The second heavy-hole miniband of a Ge/SiGe superlattice with three layers in 9 nm

At zero in-plane momentum, a heavy hole's envelope u(z) has H = −(d/dz) p (d/dz) + V, with p = (38.1/m) meV nm² for a relative mass m. These model layers repeat without end:

layer | material | d (nm) | V (meV) | m
1 | Si0.3Ge0.7 | 1.5 | 210 | 0.22
2 | Ge | 5 | 0 | 0.2
3 | Si0.15Ge0.85 | 2.5 | 100 | 0.21

Enclose miniband 2 for all Bloch vectors, in meV.

All bounds are rounded outwards (lower ones down, upper ones up). Widths, gaps and percentages come from the printed bounds.

A free (Neumann) cut lets u jump, so it can only lower the levels. A hard (Dirichlet) one forces u = 0, and can only raise them. Neither leaves any dependence on the Bloch vector. Cutting all three interfaces leaves boxes with levels V + p(jπ/d)², from j = 0 if free and j = 1 if hard. Here p ≈ 173.2, 190.5, 181.43 and pπ²/d² ≈ 760, 75.2, 287. Rounded outwards, the free levels start 0, 75, 100 and the hard ones 76, 301, 387.

Each level is certified by a count. A layer's solution with end values u and w gives ⟨H − E⟩ = a(u² + w²) − 2buw, where q = √(|E − V|/p), a = pq cot qd and b = pq/sin qd (hyperbolic if E < V). Adding these forms gives an exact Schur complement, a cyclic matrix in which neighbouring interfaces couple by −b (the last by +b if u is antiperiodic). So the levels below E number Σ ⌊qd/π⌋, over layers with E > V, plus that matrix's negative pivots (Wittrick–Williams).

By Floquet theory the bottom of miniband 2 is the second antiperiodic level. At E = 108.5, with p and q unrounded in the later columns:

layer | E − V | q | qd | a | b
1 | −101.5 | 0.7656 | 1.148 | 162.24 | 93.51
2 | 108.5 | 0.7547 | 3.773 | 196.42 | −243.41
3 | 8.5 | 0.2164 | 0.541 | 65.35 | 76.24

From the interface before layer 1, the diagonal is 227.59, 358.66, 261.77 and the corner entry 76.24. These rounded entries have pivots 228, 320, 0.53, of the same signs as the exact ones, so the count is 1 + 0 = 1 and the bottom is above 108.5.

The top of miniband 2 is the second periodic level. At E = 132.2:

layer | E − V | q | qd | a | b
1 | −77.8 | 0.6703 | 1.005 | 151.962 | 98.077
2 | 132.2 | 0.8330 | 4.165 | 96.679 | −185.825
3 | 32.2 | 0.4213 | 1.053 | 43.518 | 87.953

From the interface before layer 1, the diagonal is 195.480, 248.641, 140.197 and the corner entry −87.953. These rounded entries have pivots 195, 199, −0.051, of the same signs as the exact ones, so the count is 1 + 1 = 2 and the top is below 132.2.

Bisecting on the same count gives the levels for each choice of cut:

cut at | bottom ≥ | top ≤ | excess over the last row's width | time
every interface | 75 | 301 | 858% | –
middle of layer 1 only | 107.5 | 135.6 | 19% | 37 ms on average
middle of layer 2 only | 37 | 144 | 353% | –
middle of layer 3 only | 106.1 | 145.4 | 67% | –
no cut | 108.59 | 132.19 | – | 19 ms

The free cut in layer 1 loses about 1.1 at the bottom. Adding γu² just after it and subtracting γu² just before it changes nothing in the uncut crystal, but makes the bound 108.32 at γ = 14, 108.59 at γ = 28 and 107.25 at γ = 56 meV nm. These γ are chosen from the uncut crystal's edge state, as about half, once and twice its p(du/dz)/u ≈ 28.1 there.

With no cut, the bottom is also at most 108.60 and the top at least 132.18, so the width lies in [23.58, 23.60]. Miniband 1 ends in [34.97, 34.98], so the gap below lies in [73.61, 73.63]. Miniband 3 starts in [185.08, 185.09], so the gap above lies in [52.89, 52.91].